Cutting planes from counting electrons and coupling spins: 5 electrons in 5 orbitals of MnH⁺ with its Mn–H bond stretched to 2.85 Å

MnH⁺, with its Mn–H bond stretched from 1.67 to 2.85 Å. It lies along z. We keep 5 electrons in 5 atom-centred combinations of ROHF/def2-TZVP orbitals of the quartet, and freeze the other 20. They are 1 = s(Mn), 2 = s(H), 3 = dxz(Mn), 4 = d(Mn), 5 = dxy(Mn).

H = Σ h_pq E_pq + ½ Σ (pq|rs)(E_pq E_rs − δ_qr E_ps), where E_pq = a_p†a_q + b_p†b_q, and a and b annihilate up and down electrons. Our bounds are for this finite model, defined by these rounded integrals, with h_pq = h_qp, (pq|rs) = (qp|rs) = (rs|pq) and all others zero. All energies are in millihartree.
h11 = −1807, h22 = −1438, h33 = −3059, h44 = −3077, h55 = −3052, h12 = −46, h14 = 63, h24 = −12
(11|11) = 292, (11|22) = 204, (11|33) = 373, (11|44) = 371, (11|55) = 370, (22|22) = 609, (22|33) = 192, (22|44) = 189, (22|55) = 188, (33|33) = 879, (33|44) = 827, (33|55) = 809, (44|44) = 876, (44|55) = 830, (55|55) = 876
(12|12) = 7, (13|13) = 8, (14|14) = 8, (15|15) = 7, (34|34) = 26, (35|35) = 34, (45|45) = 23
(11|12) = 4, (11|14) = −5, (11|24) = 1, (22|12) = −7, (22|14) = −3, (22|24) = −3, (33|12) = −2, (33|14) = −23, (33|24) = 7, (44|12) = −3, (44|14) = −22, (44|24) = 7, (55|12) = −4, (55|14) = −19, (55|24) = 6
(13|34) = 2, (14|24) = −1, (15|25) = −1, (15|45) = −1, (25|45) = 1

How far can a lower bound on the energy E of the lowest quartet be raised by linear inequalities that can be derived by hand, with no new matrix conditions? The variational 2-RDM (two-electron reduced density matrix) lower bound, or bootstrap, is a semidefinite program. Its unknowns are the one- and two-body moments (expectation values), and it minimizes ⟨H⟩ under conditions that the true state meets. The moments that it finds, the minimizer, need not be those of any state. They can be taken real, and averaged over spin rotations and the changes of orbitals' signs that leave H unchanged. For an open shell, averaging over rotations makes the program smaller but the bound weaker. We start with the sum rules ⟨N⟩ = 5, ⟨E_pq N⟩ = 5⟨E_pq⟩ and ⟨S²⟩ = 15/4, and with ⟨O†O⟩ ≥ 0 for every O that removes two electrons (the P condition), adds two (Q) or moves one (G). At each step we try several further conditions, and keep the cheapest that gains at least three quarters as much as the best.

For orbital 1, say, α1 = a1†a1, β1 = b1†b1, n1 = E11, q1 = n1 − 1, S1 is its spin, and s1 projects on single occupation. A configuration lists the number of electrons in each orbital. The upper bound comes from a truncated configuration-interaction (CI) trial state, here CI in the configurations 11111, 02111 and 20111, at −8215.242. Its main configurations, with their weights rounded down, are 11111 88.6%, 02111 7.0%, 20111 4.3%. We build several such states with the help of full CI, which is affordable here, and pick one with a small error. Full CI also guides the search, by showing how much is left to gain. Numbers are computed in floating point unless they are called proved. Proved bounds are rounded outwards. Unproved energies and gains can be off by 1 in their last digit, as we round them so that they add up. Working uses the printed numbers, an expectation value given without working uses the unrounded moments, and a 0 may be a small number rounded.

Step 1. P, Q and G give −8218.313, which leaves a gap of 3.071. We show a few of the moments, rounded, in units of 10⁻⁴. We mostly pick ones that differ a lot from the trial state's, or that a test below depends on.
moment | meaning | trial state | minimizer
q1 | excess electrons in s(Mn) | −262 | −341
s2 | s(H) singly occupied | 8860 | 8919
S1·S2 | spin correlation of s(Mn) and s(H) | −5650 | −6126
S1·S4 | spin correlation of s(Mn) and d(Mn) | 1643 | 2015
S1·S5 | spin correlation of s(Mn) and dxy(Mn) | 1633 | 2010
E42 | an electron from s(H) to d(Mn) | 0 | −123
E21² | a pair from s(Mn) to s(H) | 1109 | 1015
Against the trial state, the minimizer changes the terms of H that move no electrons by −2.61. Among the others, it saves most on moving an electron from s(H) to d(Mn) (−0.38).

To find the numbered tests, we scan thousands of simple inequalities at the minimizer, and pick a few that it breaks, favouring short ones with a large estimated gain.

(1) X = −q1 − q2, or 2 less the electrons in s(Mn) and s(H), takes integer values, so X² ≥ X.
⟨X⟩ = ⟨−q1 − q2⟩ = −(−341) − 257 = 84
⟨X²⟩ = ⟨2 − s1 − s2 + 2 q1q2⟩ = 20000 − 8884 − 8919 + 2(−1091) = 15
⟨½X(X − 1)⟩ = ½(15) − ½(84) = −34.5, which is impossible. The trial state gives 0.

(2) W = S1·S2 − S1·S4 vanishes unless s(Mn) has an unpaired electron. If only orbital 2 has one too, W ≥ −¾, and if only 4 has, W ≥ −¼. If both have, W is 0 in the quartet and ±½√3 in the doublets. So, rounding down, W ≥ −⅞ s1.
⟨⅞ s1 + S1·S2 − S1·S4⟩ = ⅞(8884) + (−6126) − 2015 = −367.5, which is impossible. The trial state gives 459. Mixing in 367.5/826.5 ≈ 44% of the trial state would repair it, so alone it can close at most that much of the gap.

A triangle inequality says that the probabilities of an occupation pattern on three spin orbitals and of its opposite have a nonnegative sum.
A condition's cost is its number of Lagrange multipliers: one for an equation or inequality, and r(r + 1)/2 for each spin block with r rows, which makes 1000 for P, Q and G. Its gain is the rise in the bound when we add it and solve again.
condition | cost | gain
(1) alone | 1 | 0.021
(2) alone | 1 | 0.277
(1) and (2) | 2 | 0.312
(1) for every choice of orbitals | 10 | 0.021
(2) for every choice of orbitals | 60 | 0.807
all triangle inequalities | 240 | 0.016
We keep (2) for every choice of orbitals, and the gap falls to 2.264.

Step 2.
moment | meaning | trial state | minimizer
S1·S2 | spin correlation of s(Mn) and s(H) | −5650 | −5801
S1·S4 | spin correlation of s(Mn) and d(Mn) | 1643 | 1962
S1·S5 | spin correlation of s(Mn) and dxy(Mn) | 1633 | 1962
S2·S4 | spin correlation of s(H) and d(Mn) | −1981 | −3329
E42 | an electron from s(H) to d(Mn) | 0 | −284

(3) X = α1 + α2 + α4 − 1 takes integer values, so X(X − 1) ≥ 0.
⟨½X(X − 1)⟩ = ⟨1 − α1 − α2 − α4 + α1α2 + α1α4 + α2α4⟩ = 10000 − 4858 − 5129 − 5009 + 281 + 3087 + 1458 = −170, which is impossible. The trial state gives 219. So alone it can close at most 170/389 ≈ 44% of the gap.

(4) W = 3 S1·S2 − 5 S1·S4 vanishes unless s(Mn) has an unpaired electron. If only orbital 2 has one too, W ≥ −9/4, and if only 4 has, W ≥ −5/4. If both have, W is −½ in the quartet and −3 or 4 in the doublets. So W ≥ −3 s1.
⟨3 s1 + 3 S1·S2 − 5 S1·S4⟩ = 3(8872) + 3(−5801) − 5(1962) = −597, which is impossible. The trial state gives 1414. So alone it can close at most 597/2011 ≈ 30% of the gap.

condition | cost | gain
(3) alone | 1 | 0.004
(4) alone | 1 | 0.115
(1) alone | 1 | 0.004
(3) for every choice of orbitals | 10 | 0.004
(1) for every choice of orbitals | 10 | 0.004
(4) for every choice of orbitals | 60 | 0.267
We keep (4) for every choice of orbitals, and the gap falls to 1.997.

Step 3. The unit is now 10⁻⁵.
moment | meaning | trial state | minimizer
q1q2 | excess electrons in s(Mn) times excess electrons in s(H) | −11399 | −11800
q4q5 | excess electrons in d(Mn) times excess electrons in dxy(Mn) | 0 | −299
S2·S3 | spin correlation of s(H) and dxz(Mn) | −19824 | −10505
S2·S4 | spin correlation of s(H) and d(Mn) | −19807 | −24285
E21 | an electron from s(Mn) to s(H) | 59480 | 61429

(5) X = q4 + q5, the electrons in d(Mn) and dxy(Mn) less 2, takes integer values, so X² ≥ X.
⟨X⟩ = ⟨q4 + q5⟩ = 420 + 258 = 678
⟨X²⟩ = ⟨2 − s4 − s5 + 2 q4q5⟩ = 200000 − 99515 − 99725 + 2(−299) = 162
⟨½X(X − 1)⟩ = ½(162) − ½(678) = −258, which is impossible. The trial state gives 0.

(6) X = β1 + α2 + β2 − 1 takes integer values, so X(X − 1) ≥ 0.
⟨½X(X − 1)⟩ = ⟨1 − β1 − α2 − β2 + β1α2 + β1β2 + α2β2⟩ = 100000 − 48252 − 51342 − 51342 + 42006 + 1688 + 7198 = −44, which is impossible. The trial state gives 0.

(7) While dxz(Mn) holds one electron, the other orbitals have spin 1 or 2, to make 3/2 in all. Then S3·S = ½(S² + S3² − (S − S3)²) is 5/4 or −¾. So S3·S ≤ (5/4) s3.
⟨S3·S⟩ = ⟨¾ s3 + S1·S3 + S2·S3 + S3·S4 + S3·S5⟩ = ¾(99861) + 16494 + (−10505) + 24806 + 24933 ≈ 130624
⟨(5/4) s3 − S3·S⟩ = (5/4)(99861) − 130624 ≈ −5798, which is impossible. The trial state gives 3384. So alone it can close at most 5798/9182 ≈ 63% of the gap.

condition | cost | gain
(5) alone | 1 | 0.017
(6) alone | 1 | 0.022
(7) alone | 1 | 0.033
(3) alone | 1 | 0.003
(5), (6) and (7) | 3 | 0.047
(7) for every choice of orbitals | 5 | 0.045
(5) for every choice of orbitals | 10 | 0.032
(3) for every choice of orbitals | 10 | 0.003
(6) for every choice of orbitals | 20 | 0.024
We keep (5), (6) and (7), and the gap falls to 1.950.

In one more step we solve with 5 conditions, but the one that we would keep narrows the gap by under 1%. We stop without it.

Erdahl's T1 condition is ⟨O†O + OO†⟩ ≥ 0 for any sum O of products of three annihilators. The three-body terms cancel. T2 is like T1, but for products of a creator followed by two annihilators. T2′ extends T2 by letting each of its two squares add its own single annihilators, on any of the same orbitals, to O.
These three additions cost 123, and close 37% of the gap. Leaving out each addition in turn would lose 0.021, 0.308 and 0.047. For comparison, P, Q and G would leave 0.187 with all of T1 at a cost of 875, or 0.185 with all of T2′ at a cost of 10455. On top of all of T2′, our inequalities would add next to nothing.

For the member of the multiplet with Sz = S, which S₊ annihilates, instead of the average over rotations, P, Q and G alone would cost 2795 and leave an energy gap of 0.185.

For the conditions that we kept, the Lagrange multipliers write H as a constant plus terms with nonnegative expectation values (a sum-of-squares certificate, too long to print). Rounding them and the trial state, checking in exact arithmetic and rounding the result outwards proves −8217.192 ≤ E ≤ −8215.241.
Evaluating the certificate in the trial state shows where the remaining gap is, rounded so as to add up: 0.328 in P, 0.030 in Q, 0.358 in G, 0.316 in (2) for every choice of orbitals, 0.889 in (4) for every choice of orbitals and 0.029 in (5), (6) and (7). Full CI gives −8215.427, so 0.185 of the gap is the trial state's own error.